Temple's inequality for a quartic single well

(a) A particle on the line has H = −d²/dx² + V with V = x⁴ + x³/4 − x/4 (ħ²/2m = 1). E₀ is its lowest energy. Enclose E₀ from the mean and variance of H in simple states, with a proved bound on the next level.
(b) As in (a), with V = 2x⁴ + x³/4 − x/4.
(c) As in (a), with V = 9x⁴ + x³/4 − x/4.

Bounds are rounded outwards (lower ones down, upper ones up), and ρ is rounded down. Gaps and percentages come from the rounded numbers as printed.

(a) Let E₁ be the next level. The harmonic potential V₀ = 9x²/4 has levels eₙ = (3/2)(2n + 1). Since
  V − V₀ + 11/8 = x⁴ + x³/4 − 9x²/4 − x/4 + 11/8 = (x² + x/8 − 7/6)² + (1/32)(x + 2/3)² + 7x²/192 ≥ 0
min–max gives E₁ ≥ 9/2 − 11/8 = 25/8.

If E₁ ≥ ρ, then (H − E₀)(H − ρ) ≥ 0, so a state of mean energy η < ρ and variance σ² gives Temple's bounds η − σ²/(ρ − η) ≤ E₀ ≤ η. Take ρ = 25/8.

For ψ = φ = e^(−3x²/4), (H − 1)ψ = (x⁴ + x³/4 − 9x²/4 − x/4 + 1/2)φ. Averaging over the normalized φ², x is Gaussian with mean 0 and variance 1/3, so ⟨x⟩ = 0, ⟨x²⟩ = 1/3, ⟨x³⟩ = 0, ⟨x⁴⟩ = 1/3, ⟨x⁵⟩ = 0, ⟨x⁶⟩ = 5/9, ⟨x⁷⟩ = 0 and ⟨x⁸⟩ = 35/27. Then
  (ψ, (H − 1)ψ) = ⟨x⁴ + x³/4 − 9x²/4 − x/4 + 1/2⟩ = 1/3 − 3/4 + 1/2 = 1/12
  ‖(H − 1)ψ‖² = ⟨x⁸ + x⁷/2 − 71x⁶/16 − 13x⁵/8 + 95x⁴/16 + 11x³/8 − 35x²/16 − x/4 + 1/4⟩ = 35/27 − 355/144 + 95/48 − 35/48 + 1/4 = 143/432
so η = 1 + 1/12 = 13/12 and σ² = 143/432 − (1/12)² = 35/108. Thus E₀ ≥ 13/12 − (35/108)/(25/8 − 13/12) = 233/252 > 0.924.

So 0.924 ≤ E₀ ≤ 1.084, a gap of 14% of the zero-point energy (1.12). Numerically (uncertified) E₀ ≈ 1.0593. On the same scale the lower bound misses it by 12%, and the upper by 2.2%. With the numerical E₁ ≈ 3.793 for ρ, this state would give about 0.9637 (uncertified).

(b) The harmonic potential V₀ = 25x²/9 has levels eₙ = (5/3)(2n + 1). Since
  V − V₀ + 7/6 = 2x⁴ + x³/4 − 25x²/9 − x/4 + 7/6 = 2(x² + x/16 − 3/4)² + (3/128)(x − 4/3)² + 55x²/288 ≥ 0
min–max gives E₁ ≥ 5 − 7/6 = 23/6.

Take ρ = 23/6.

For ψ = φ = e^(−x²), (H − 1)ψ = (2x⁴ + x³/4 − 4x² − x/4 + 1)φ. Averaging over the normalized φ², x is Gaussian with mean 0 and variance 1/4, so ⟨x⟩ = 0, ⟨x²⟩ = 1/4, ⟨x³⟩ = 0, ⟨x⁴⟩ = 3/16, ⟨x⁵⟩ = 0, ⟨x⁶⟩ = 15/64, ⟨x⁷⟩ = 0 and ⟨x⁸⟩ = 105/256. Then
  (ψ, (H − 1)ψ) = ⟨2x⁴ + x³/4 − 4x² − x/4 + 1⟩ = 3/8 − 1 + 1 = 3/8
  ‖(H − 1)ψ‖² = ⟨4x⁸ + x⁷ − 255x⁶/16 − 3x⁵ + 159x⁴/8 + 5x³/2 − 127x²/16 − x/2 + 1⟩ = 105/64 − 3825/1024 + 477/128 − 127/64 + 1 = 663/1024
so η = 1 + 3/8 = 11/8 and σ² = 663/1024 − (3/8)² = 519/1024. Thus E₀ ≥ 11/8 − (519/1024)/(23/6 − 11/8) = 8827/7552 > 1.168.

So 1.168 ≤ E₀ ≤ 1.375, a gap of 15% of the zero-point energy (1.39). Numerically (uncertified) E₀ ≈ 1.3352. On the same scale the lower bound misses it by 12%, and the upper by 2.9%. With the numerical E₁ ≈ 4.786 for ρ, this state would give about 1.2264 (uncertified).

(c) The harmonic potential V₀ = 64x²/9 has levels eₙ = (8/3)(2n + 1). Since
  V − V₀ + 38/25 = 9x⁴ + x³/4 − 64x²/9 − x/4 + 38/25 = 9(x² + x/72 − 2/5)² + (9/128)(x − 16/15)² + 97x²/5760 ≥ 0
min–max gives E₁ ≥ 8 − 38/25 = 162/25.

Take ρ = 32/5.

For ψ = φ = e^(−3x²/2), (H − 2)ψ = (9x⁴ + x³/4 − 9x² − x/4 + 1)φ. Averaging over the normalized φ², x is Gaussian with mean 0 and variance 1/6, so ⟨x⟩ = 0, ⟨x²⟩ = 1/6, ⟨x³⟩ = 0, ⟨x⁴⟩ = 1/12, ⟨x⁵⟩ = 0, ⟨x⁶⟩ = 5/72, ⟨x⁷⟩ = 0 and ⟨x⁸⟩ = 35/432. Then
  (ψ, (H − 2)ψ) = ⟨9x⁴ + x³/4 − 9x² − x/4 + 1⟩ = 3/4 − 3/2 + 1 = 1/4
  ‖(H − 2)ψ‖² = ⟨81x⁸ + 9x⁷/2 − 2591x⁶/16 − 9x⁵ + 791x⁴/8 + 5x³ − 287x²/16 − x/2 + 1⟩ = 105/16 − 12955/1152 + 791/96 − 287/96 + 1 = 1805/1152
so η = 2 + 1/4 = 9/4 and σ² = 1805/1152 − (1/4)² = 1733/1152. Thus E₀ ≥ 9/4 − (1733/1152)/(32/5 − 9/4) = 45119/23904 > 1.88.

So 1.88 ≤ E₀ ≤ 2.25, a gap of 17% of the zero-point energy (2.24). Numerically (uncertified) E₀ ≈ 2.205. On the same scale the lower bound misses it by 15%, and the upper by 2.0%. With the numerical E₁ ≈ 7.904 for ρ, this state would give about 1.984 (uncertified).